One proton and three neutrons in the 0f7/2 shell with pairing and a hexadecapole force: bounds on the lowest I = 1, T = 1 level

One proton and three neutrons occupy one j = 7/2 orbit, a finite basis of 16 states, as in the simplest model of ⁴⁴Sc on a ⁴⁰Ca core. In MeV,
H = −2 n₀ − 0.37 n₁ + 0.33 n₂ + 0.44 n₃ − 0.11 n₄ − 0.45 n₅ + 0.33 n₆ − 0.07 n₇,
where n_J counts the pairs of angular momentum J = 0, …, 7 (isospin 1 for even J, 0 for odd). The pair energies are those of a hexadecapole–hexadecapole attraction, rounded, with a further 1 MeV of attraction for J = 0. Bound E, the lowest of the three levels with total spin I = 1 and isospin T = 1.

Bounds are rounded outwards (lower ones down, upper ones up), and the certificate's collected terms down. Gaps and percentages come from the printed numbers.

⟨H⟩ depends only on the mean n_J ≥ 0, so minimizing it under any conditions that every state obeys bounds E from below. There are 4·3/2 = 6 pairs, so E ≥ 6·(−2) = −12. Written as a sum over pairs, T² fixes Y = n₀ + n₂ + n₄ + n₆ at T(T + 1)/2 + 3·4·2/8 = 4. Likewise I² fixes X = 2 n₁ + 6 n₂ + 12 n₃ + 20 n₄ + 30 n₅ + 42 n₆ + 56 n₇ at I(I + 1) + 4·2·j(j + 1) = 2 + 126 = 128. These sum rules give −7.26, at n₀ = 76/21, n₆ = 8/21 and n₇ = 2.

The square of the rank-k multipole operator (k = 2, …, 7) can't be negative. Recoupled into pairs, it is G_k = 4 + 2 Σ R_k(J) n_J ≥ 0, with R_k(J) = −8(−1)^J{7/2 7/2 J; 7/2 7/2 k} (a 6j symbol). The isovector one (k ≥ 1) is G′_k = 12 + 2 (Σ_(J even) − 3 Σ_(J odd)) R_k(J) n_J ≥ 0. The SO(5) quasi-spin Casimir gives n₀ = [(4 − v)(18 − v)/4 + t(t + 1) − 2]/8 at seniority v and reduced isospin t. State counting allows (v, t) = (2, 0) and (4, 1), with n₀ = 3/4 and 0, so n₀ ≤ 3/4.

Of these 14 inequalities the minimum violates five. Each step imposes the violated one that raises the bound most. Only the closest runners-up are named.
1. Imposing n₀ ≤ 3/4 gives E ≥ −2.72, at n₀ = 3/4, n₄ = 13/4, n₅ = 49/26 and n₇ = 3/26. In its place, G₇ (which was −3.2) would give −5.14, G₅ (which was −3.3) would give −5.31 and G₃ (which was −2.8) would give −6.09.
Now all 14 hold. For a certificate, subtract the conditions with rounded multipliers, collect terms, and give all 6 pairs the lowest coefficient:
H ≥ H − 1.6 (3/4 − n₀) − 0.486 (Y − 4) − 0.0146 (X − 128)
≥ 2.612 − 0.886 n₀ − 0.400 n₁ − 0.244 n₂ + 0.264 n₃ − 0.888 n₄ − 0.888 n₅ − 0.770 n₆ − 0.888 n₇
≥ 2.612 − 6·0.888 ≥ −2.72.
Leaving out one group at a time, the linear program falls to −4.57 without seniority, and can spare the G′_k, the even-rank G_k or the odd-rank G_k.

Trial states in this sector bound E from above. One of greatest G₂, with n_J ≈ 0.17, 0.58, 2.34, 0.42, 0.47, 0.01, 1.02, 0.98, gives E ≤ 0.62. The best I = 1, T = 1 vector in 41 determinants (20 ms), with n_J ≈ 0.64, 0.95, 0.42, 0.10, 1.52, 0.80, 1.42, 0.15, gives E ≤ −1.52. The best vector's excess of 1.20 MeV over −2.72 comes from the certificate's terms (multiplier times value in the unrounded state), led by 0.488·0.947 for n₁ (39%), 0.644·0.425 for n₂ (23%), 1.6·0.106 for (3/4 − n₀) (14%), 0.118·1.42 for n₆ (14%) and 1.152·0.100 for n₃ (10%).

For O of the form a†a†a† (T1) or a†a†a (T2), the three-body terms of O†O + OO† ≥ 0 cancel, which leaves 37 matrix conditions on the n_J, of size ≤ 8. Step 1 violates four, above all T2 at rank 11/2 and isospin 1/2. That one implies −26 n₀ + 81 n₁ + 141 n₂ + 52 n₃ − 31 n₄ + 33 n₅ + 21 n₆ + 70 n₇ ≥ 0, where step 1 has −50, and this cut alone gives −2.55. With all 37, a minimum (uncertified) has n_J ≈ 0.75, 0.00, 0.29, 0.00, 2.96, 1.73, 0.00, 0.27.
conditions | E ≥ | gap | time
sum rules | −7.26 | 334% | <1 ms
linear program | −2.72 | 70% | 1 ms
+ T1 | −2.72 | 70% | 30 ms
+ T2 | −2.53 | 59% | 60 ms
Gaps to the upper bound are shares of the 1.72 MeV of binding below 0.20, the mean energy of all T = 1 states. So −2.53 ≤ E ≤ −1.52 MeV, with the lower bound from the T2 row, whose own certificate isn't printed.

Adding ⟨H⟩ ≤ −1.52 and extremizing each n_J encloses its mean in the true lowest state.
J | linear program | + T1, T2
0 | 0.11 to 0.75 | 0.20 to 0.75
1 | 0.00 to 1.71 | 0.00 to 1.30
2 | 0.00 to 1.86 | 0.00 to 1.72
3 | 0.00 to 1.02 | 0.00 to 0.89
4 | 0.43 to 3.89 | 0.52 to 3.60
5 | 0.00 to 2.00 | 0.00 to 2.00
6 | 0.00 to 2.05 | 0.00 to 1.87
7 | 0.00 to 1.47 | 0.00 to 1.47
An average state of this isospin has n₀ = 1/7, so the lowest one has at least 1.4 times as many J = 0 pairs.